Shifting the density of three strictly correlated atoms on 8 sites of a triangular lattice

A finite lattice model has three atoms, at most one per site. Along two unit vectors at 60°, the sites are A (2,0), B (0,1), C (1,1), D (4,0), E (5,0), F (4,1), G (5,1), H (4,2):

     A   D E
  B C     F G
           H

The soft-core pair energy 200/(1 + r⁶/8) is rounded to w = 178, 46, 22, 5, 2, 1, 1, 0, 0, 0 at squared distances r² = 1, 3, 4, 7, 9, 12, 13, 16, 21, 25. For 0 ≤ x ≤ 0.75 the mean occupations are ρ = A 0.35, B 0.95 − x, C 0.75 − x, D 0.25, E x, F 0.3, G 0.05 + x, H 0.35. A plan is a mixture of configurations (lists of occupied sites) with these means, and V(x) is the least mean repulsion of any plan.

The pair energies are
   B   C  D   E   F   G   H
A 46 178 22   2   5   1   1
B    178  1   0   0   0   0
C         5   1   2   0   1
D           178 178  46  22
E               178 178  46
F                   178 178
G                       178

Lower bounds. For a potential u on the sites, let c be the least of repulsion minus summed u over the 56 configurations. Averaging over a plan gives V(x) ≥ c + Σ u_i ρ_i(x), a line of slope u_E + u_G − u_B − u_C. Each u below is optimal at the stated x, and a configuration that attains c is in brackets.
1. At x = 0, u = (224, 223, 356, 6, 1, 2, 0, 1) has c = 402 − 803 = −401 (ABC) and Σuρ = 559.7 − 578x, so V ≥ 158.7 − 578x.
2. At x = 0.75, u = (3, 0, 1, 200, 356, 356, 356, 224) has c = 181 − 715 = −534 (AEG) and Σuρ = 254.8 + 711x, so V ≥ −279.2 + 711x.
3. Lines 1 and 2 cross at x ≈ 0.34, where u = (0, 125, 129, 0, 21, 129, 125, 101) has c = 51 − 254 = −203 (ABF) and Σuρ = 295.8 − 108x, so V ≥ 92.8 − 108x.
4. Lines 1 and 3 cross at x ≈ 0.14, where u = (30, 156, 161, 6, 1, 2, 0, 0) has c = 48 − 187 = −139 (ABE) and Σuρ = 281.55 − 316x, so V ≥ 142.55 − 316x.
5. Lines 2 and 3 cross at x ≈ 0.45, where u = (3, 0, 2, 3, 130, 134, 130, 2) has c = 51 − 137 = −86 (ABF) and Σuρ = 50.7 + 258x, so V ≥ −35.3 + 258x.
6. Lines 1 and 4 cross at x ≈ 0.06, where u = (157, 156, 288, 6, 1, 2, 0, 0) has c = 48 − 314 = −266 (ABE) and Σuρ = 421.25 − 443x, so V ≥ 155.25 − 443x.
7. Lines 3 and 4 cross at x ≈ 0.24, where u = (5, 129, 134, 4, 24, 27, 23, 0) has c = 48 − 158 = −110 (ABE) and Σuρ = 235.05 − 216x, so V ≥ 125.05 − 216x.
8. Lines 2 and 5 cross at x ≈ 0.54, where u = (4, 0, 2, 201, 331, 332, 331, 199) has c = 181 − 666 = −485 (AEG) and Σuρ = 238.95 + 660x, so V ≥ −246.05 + 660x.
9. Lines 1 and 6 cross at x ≈ 0.03, where u = (158, 157, 290, 6, 1, 2, 0, 1) has c = 47 − 316 = −269 (ABH) and Σuρ = 424.4 − 446x, so V ≥ 155.4 − 446x.
10. Lines 4 and 7 cross at x ≈ 0.18, where u = (24, 150, 155, 0, 20, 21, 19, 19) has c = 48 − 194 = −146 (ABE) and Σuρ = 281.05 − 266x, so V ≥ 135.05 − 266x.
11. Lines 3 and 7 cross at x ≈ 0.30, where u = (4, 129, 133, 4, 25, 28, 24, 0) has c = 48 − 158 = −110 (ABE) and Σuρ = 234.3 − 213x, so V ≥ 124.3 − 213x.
12. Lines 5 and 8 cross at x ≈ 0.52, where u = (3, 0, 2, 3, 133, 134, 133, 2) has c = 47 − 136 = −89 (ABG) and Σuρ = 50.85 + 264x, so V ≥ −38.15 + 264x.

Upper bounds. At both ends, and wherever the highest line changes, a plan attains it:
x = 0: 0.3 BCF + 0.25 ABH + 0.25 BCD + 0.1 BCH + 0.05 ABC + 0.05 ACG costs 0.3·180 + 0.25·47 + 0.25·184 + 0.1·179 + 0.05·402 + 0.05·179 = 158.7.
Lines 1 and 9, x = 3.3/132 = 0.025: 0.3 BCF + 0.275 ABH + 0.25 BCD + 0.075 ACG + 0.075 BCH + 0.025 BCE costs 0.3·180 + 0.275·47 + 0.25·184 + 0.075·179 + 0.075·179 + 0.025·179 = 144.25.
Lines 9 and 6, x = 0.15/3 = 0.05: 0.3 ABH + 0.3 BCF + 0.2 BCD + 0.05 ACG + 0.05 BCE + 0.05 BCG + 0.05 CDH costs 0.3·47 + 0.3·180 + 0.2·184 + 0.05·179 + 0.05·179 + 0.05·178 + 0.05·28 = 133.1.
Lines 6 and 4, x = 12.7/127 = 0.1: 0.3 BCF + 0.2 ABH + 0.15 ABG + 0.15 CDH + 0.1 BCD + 0.1 BCE costs 0.3·180 + 0.2·47 + 0.15·47 + 0.15·28 + 0.1·184 + 0.1·179 = 110.95.
Lines 4 and 10, x = 7.5/50 = 0.15: 0.3 BCF + 0.2 ABG + 0.2 CDH + 0.1 ABH + 0.1 BCE + 0.05 ABE + 0.05 BDH costs 0.3·180 + 0.2·47 + 0.2·28 + 0.1·47 + 0.1·179 + 0.05·48 + 0.05·23 = 95.15.
Lines 10 and 7, x = 10/50 = 0.2: 0.3 BCF + 0.25 ABG + 0.15 CDH + 0.1 ABE + 0.1 BDH + 0.1 CEH costs 0.3·180 + 0.25·47 + 0.15·28 + 0.1·48 + 0.1·23 + 0.1·48 = 81.85.
Lines 7 and 11, x = 0.75/3 = 0.25: 0.2 ABG + 0.2 BCF + 0.2 CEH + 0.15 BDH + 0.1 ABF + 0.1 CDG + 0.05 ABE costs 0.2·47 + 0.2·180 + 0.2·48 + 0.15·23 + 0.1·51 + 0.1·51 + 0.05·48 = 71.05.
Lines 11 and 3, x = 31.5/105 = 0.3: 0.3 CEH + 0.2 ABF + 0.15 ABG + 0.15 BDG + 0.1 BCF + 0.05 BDH + 0.05 CDG costs 0.3·48 + 0.2·51 + 0.15·47 + 0.15·47 + 0.1·180 + 0.05·23 + 0.05·51 = 60.4.
Lines 3 and 5, x = 128.1/366 = 0.35: 0.35 CEH + 0.25 ABF + 0.25 BDG + 0.1 ABG + 0.05 CFG costs 0.35·48 + 0.25·51 + 0.25·47 + 0.1·47 + 0.05·180 = 55.
Lines 5 and 12, x = 2.85/6 = 0.475: 0.25 AEH + 0.25 BDG + 0.175 CFG + 0.125 BEF + 0.1 ABG + 0.1 CEH costs 0.25·49 + 0.25·47 + 0.175·180 + 0.125·178 + 0.1·47 + 0.1·48 = 87.25.
Lines 12 and 8, x = 207.9/396 = 0.525: 0.35 AEH + 0.25 BDG + 0.125 CFG + 0.1 BFG + 0.1 CEG + 0.075 BEF costs 0.35·49 + 0.25·47 + 0.125·180 + 0.1·178 + 0.1·179 + 0.075·178 = 100.45.
Lines 8 and 2, x = 33.15/51 = 0.65: 0.3 BFG + 0.25 AEG + 0.2 DEH + 0.1 AEH + 0.1 CEG + 0.05 DGH costs 0.3·178 + 0.25·181 + 0.2·246 + 0.1·49 + 0.1·179 + 0.05·246 = 182.95.
x = 0.75: 0.35 AEG + 0.2 EFG + 0.15 DGH + 0.1 BEH + 0.1 BFG + 0.1 DEH costs 0.35·181 + 0.2·534 + 0.15·246 + 0.1·46 + 0.1·178 + 0.1·246 = 254.05.
Mixing neighbouring plans attains it in between, so V is exact throughout. Its greatest sag below its end-to-end chord is 148.2, and relative to that the largest gap was 63% with 2 lines, 26% with 3 or 4, 4.3% with 5 or 6, 3.8% with 7, 0.84% with 8 or 9 and 0.20% with 10 or 11.

At a kink two potentials are optimal, so their difference stops a combination of counts n from fluctuating:
x | slope | in every optimal plan
0.025 | −578 → −446 | n(ABC) = 2
0.05 | −446 → −443 | 2n(C) + n(ABH) = 3
0.1 | −443 → −316 | n(AC) = 1
0.15 | −316 → −266 | n(EFGH) = 1
0.2 | −266 → −216 | 2n(F) − 23n(AH) − 25n(BC) = −48, and also n(ABCH) = 2
0.25 | −216 → −213 | n(EFG) − n(AC) = 0
0.3 | −213 → −108 | n(FGH) = 1
0.35 | −108 → 258 | 53n(E) + n(FG) − 51n(H) − 64n(B) − 65n(C) = −63, and also n(BC) = 1
0.475 | 258 → 264 | n(EG) = 1
0.525 | 264 → 660 | 198n(BC) + 197n(A) + n(H) = 198, and also n(ABC) = 1
0.65 | 660 → 711 | 26n(EGH) + 25n(F) + n(B) = 52, and also n(ABCD) = 1
For any bias b between 264 and 660, V(x) − bx is least at x = 0.525.